Bounds on the lowest ²Σ⁺ and ⁴Σ⁺ levels of He₂H₂³⁺ (line, R = 2.5 bohr)

Three electrons move in the continuum around fixed nuclei: He(1), He(2), H(1) and H(2) lie on a line in that order, with spacing R, where R = 2.5. In atomic units Ĥ = h₁ + h₂ + h₃ + 1/r₁₂ + 1/r₁₃ + 1/r₂₃, with h = −∇²/2 − 2/r_He(1) − 2/r_He(2) − 1/r_H(1) − 1/r_H(2). Energies omit the nuclear repulsion, 1/2.5 + 2/2.5 + 4/2.5 + 2·2/5 + 2/7.5 ≈ 3.867. The point group is C∞v, of whose rotations about the z axis only multiples of 45° are used to sort the states. In each of the sectors ²Σ⁺ (totally symmetric) and ⁴Σ⁺, the levels are E₀ ≤ E₁ ≤ …, with each multiplet counted once. Enclose E₀.

Bounds are rounded outwards (lower ones and ρ down, upper ones up). Percentage gaps come from the printed numbers.

The simplest bound unites the centres. With the hydrogen-like g_A = −∇²/2 − 6/r_A, h = (1/3)g_He(1) + (1/3)g_He(2) + (1/6)g_H(1) + (1/6)g_H(2), so dropping the repulsion and filling each g's shells gives at least −40.5 for doublets (1s² 2s) and −27 for quartets (1s 2s 2p). The states of h below −0.84 are counted by the eigenvalues above 1 of its Birman–Schwinger kernel. Expanding that in 2024 Sturmians, with a bound on the rest, shows that eigenvalue number 25 is at most 0.976, so there are only 24: 10×σ + 5×π + 2×δ. Gaussian orbitals |i⟩ approximate those, and 2×π + 3×σ more allow for correlation. Bounds on their residuals prove h ≥ Σ eᵢ|i⟩⟨i| − 0.84(1 − P), where P projects on all 31. These are the main ones used below, with their radius about the centre of charge, their mean inverse distance from each kind of centre (which shows where they sit) and their e:

orbital | √⟨r²⟩ | ⟨1/r_He(1)⟩ | ⟨1/r_He(2)⟩ | ⟨1/r_H(1)⟩ | ⟨1/r_H(2)⟩ | e
1σ | 1.25 | 0.53 | 1.85 | 0.38 | 0.19 | −3.426
2σ | 2.84 | 1.87 | 0.59 | 0.23 | 0.14 | −3.118
3σ | 2.35 | 0.24 | 0.48 | 1.06 | 0.38 | −2.073
1π | 2.33 | 0.42 | 0.59 | 0.32 | 0.18 | −1.738
4σ | 2.9 | 0.57 | 0.60 | 0.36 | 0.33 | −1.653
5σ | 3.7 | 0.26 | 0.46 | 0.40 | 0.66 | −1.549
6σ | 3.8 | 0.39 | 0.36 | 0.42 | 0.38 | −1.360
1δ | 3.3 | 0.30 | 0.37 | 0.27 | 0.17 | −1.142

Without repulsion a configuration has its bare energy, the sum of its e. Bazley's projection restores part of the repulsion: by Cauchy–Schwarz, 1/r₁₂ is at least the operator that is (Q r₁₂ Q)⁻¹ on a set Q of orbital pairs and 0 elsewhere. One use of it is to split Ĥ into pairs, as half the sum of hᵢ + hⱼ + 2/rᵢⱼ. Each term is then above −5.752 (³Σ⁺) as a triplet and −5.772 (¹Σ⁺) as a singlet. That gives (3/4)(−5.752 − 5.772) ≥ −8.643 for doublets, which have on average 3/2 pairs of each kind, and (3/2)(−5.752) ≥ −8.628 for quartets, whose three pairs are all triplets. With the three projected repulsions kept together, a state with an electron outside P is only known to lie above the other two electrons' bound plus that electron's −0.84. That is a ceiling on the bounds, at −6.193 − 0.84 = −7.033 for doublets and −6.143 − 0.84 = −6.983 for quartets. With all pairs in Q, the sectors with the lowest bounds are:

sector | lowest configuration | bare | configurations | E₀ ≥
²Σ⁺ | (1σ)² 2σ | −3.426 − 3.426 − 3.118 = −9.970 | 1515 | −8.163
²Π | (1σ)² 1π | −3.426 − 3.426 − 1.738 = −8.590 | 1946 | −7.109
²Δ | (1σ)² 1δ | −3.426 − 3.426 − 1.142 = −7.994 | 1181 | ceiling
⁴Σ⁺ | 1σ 2σ 3σ | −3.426 − 3.118 − 2.073 = −8.617 | 614 | −7.623
⁴Π | 1σ 2σ 1π | −3.426 − 3.118 − 1.738 = −8.282 | 903 | −7.070
⁴Δ | 1σ 2σ 1δ | −3.426 − 3.118 − 1.142 = −7.686 | 529 | ceiling

The next bare energies in ²Σ⁺ are 1σ (2σ)² at −9.662, (1σ)² 3σ at −8.925 and 1σ 2σ 3σ at −8.617. The next bare energies in ⁴Σ⁺ are 1σ 2σ 4σ at −8.197, 1σ 2σ 5σ at −8.093 and 1σ 2σ 6σ at −7.904. With Q limited to pairs of the lowest orbitals (51 s in all), the ceiling and the first two levels' bounds are:

orbitals | ²Σ⁺ ceiling | E₀ ≥ | E₁ ≥ | ⁴Σ⁺ ceiling | E₀ ≥ | E₁ ≥
2 | −7.053 | −8.287 | −8.269 | −7.000 | −8.234 | −7.814
3 | −7.050 | −8.267 | −7.985 | −6.998 | −7.812 | −7.708
5 | −7.049 | −8.263 | −7.985 | −6.998 | −7.812 | −7.708
7 | −7.045 | −8.231 | −7.940 | −6.992 | −7.641 | −7.513
11 | −7.040 | −8.218 | −7.918 | −6.987 | −7.634 | −7.283
18 | −7.038 | −8.212 | −7.915 | −6.986 | −7.630 | −7.279
24 | −7.038 | −8.206 | −7.908 | −6.986 | −7.629 | −7.276
27 | −7.036 | −8.196 | −7.887 | −6.984 | −7.625 | −7.273
31 | −7.033 | −8.163 | −7.873 | −6.983 | −7.623 | −7.270

For a normalized ψ of K symmetrized correlated Gaussians, λ = ⟨Ĥ⟩ is an upper bound and r = (Ĥ − λ)ψ is the residual. If λ < ρ ≤ E₁, then (Ĥ − E₀)(Ĥ − ρ) ≥ 0, which gives Temple's E₀ ≥ λ − ‖r‖²/(ρ − λ). Even with half its kinetic energy, h is certified to stay above −6.7. So with T the electrons' kinetic energy and any s > 0, Ĥ + c ≥ (T + s)/2 for c = 20.1 + s/2. Dividing the product by Ĥ + c discounts the residual's short wavelengths, and gives the weighted bound E₀ ≥ λ − μ(ρ + c)/(ρ − λ) for a certified μ ≥ 2⟨r|(T + s)⁻¹|r⟩. Both norms are rounded up far enough to cover the rounding of λ.

²Σ⁺ has ρ = −7.873, s = 5 and c = 22.6:

K | λ | ‖r‖² | μ | Temple's bound | weighted bound | seconds
4 | −7.908 | 9.89 | 0.193 | −290.5 | −89.117 | 0.2
8 | −7.989 | 7.16 | 0.0721 | −69.8 | −17.143 | 0.5
16 | −8.029 | 5.34 | 0.0424 | −42.3 | −12.032 | 1.0
32 | −8.048 | 3.64 | 0.0174 | −28.9 | −9.513 | 2.7
64 | −8.056 | 2.10 | 0.00513 | −19.6 | −8.469 | 12
128 | −8.058 | 1.12 | 0.00150 | −14.12 | −8.178 | 44
256 | −8.0589 | 0.590 | 0.000333 | −11.24 | −8.0853 | 170

In the last row ρ − λ = 0.1859, so the weighted bound subtracts 0.000333·14.727/0.1859 ≤ 0.0264.

⁴Σ⁺ has ρ = −7.27, s = 5 and c = 22.6:

K | λ | ‖r‖² | μ | Temple's bound | weighted bound | seconds
4 | −7.431 | 9.51 | 0.235 | −66.5 | −29.808 | 0.2
8 | −7.532 | 6.50 | 0.0768 | −32.4 | −12.026 | 0.5
16 | −7.575 | 5.01 | 0.0412 | −24.1 | −9.646 | 1.4
32 | −7.595 | 3.11 | 0.0150 | −17.17 | −8.303 | 3.8
64 | −7.601 | 1.71 | 0.00413 | −12.77 | −7.793 | 12
128 | −7.6034 | 0.926 | 0.00101 | −10.39 | −7.6499 | 42
256 | −7.60380 | 0.441 | 0.000201 | −8.93 | −7.61304 | 160

In the last row ρ − λ = 0.33380, so the weighted bound subtracts 0.000201·15.33/0.33380 ≤ 0.00924.

Here are the lower bounds together. In brackets is each one's gap to the best upper bound, relative to the ionization energy (the ion's ground energy, from a separate trial function, less this level's upper bound: −6.175 + 8.058 = 1.883 for ²Σ⁺) and the mean electron repulsion (0.944 for ⁴Σ⁺).

method | ²Σ⁺ | ⁴Σ⁺
united centres | −40.5 (1723%) | −27 (2055%)
bare | −9.970 (101%) | −8.617 (107%)
pairs | −8.643 (31%) | −8.628 (108%)
Bazley, 31 orbitals | −8.163 (5.5%) | −7.623 (2.0%)
Temple | −11.24 (169%) | −8.93 (140%)
weighted | −8.0853 (1.4%) | −7.61304 (0.98%)
E₀ ∈ | [−8.0853, −8.0589] | [−7.61304, −7.60380]

⁴Σ⁺ − ²Σ⁺ is in [0.44586, 0.48150], and the first row whose bound on ⁴Σ⁺ proves that order is "Bazley, 31 orbitals". Adding at least 3.866 for the centres puts ²Σ⁺ above −4.220, at least 0.627 above separated ground-state He + He⁺ + H⁺ + H⁺ (at most −(2 − 5/16)² − 2 ≤ −4.847, by a screened 1s² trial function). Adding at least 3.866 for the centres puts ⁴Σ⁺ above −3.748, at least 0.752 above separated ground-state He⁺ + He⁺ + H + H⁺ (−2 − 2 − 1/2 = −4.5). The lowest doublet is ²Σ⁺, as the same methods give ²Π ≥ −7.109 and at least −7.033 in every other sector. The lowest quartet is ⁴Σ⁺, as the same methods give ⁴Π ≥ −7.070 and at least −6.983 in every other sector. The last trial functions have these means, which are not bounds (Σ runs over the electrons or their pairs, and equivalent centres are averaged):

state | kinetic energy | r₁₂ | Σ1/rᵢⱼ | Σ1/r_He(1) | Σ1/r_He(2) | Σ1/r_H(1) | Σ1/r_H(2)
²Σ⁺ | 4.872 | 2.37 | 1.707 | 2.865 | 3.658 | 1.050 | 0.542
⁴Σ⁺ | 4.707 | 3.82 | 0.944 | 2.603 | 2.788 | 1.615 | 0.858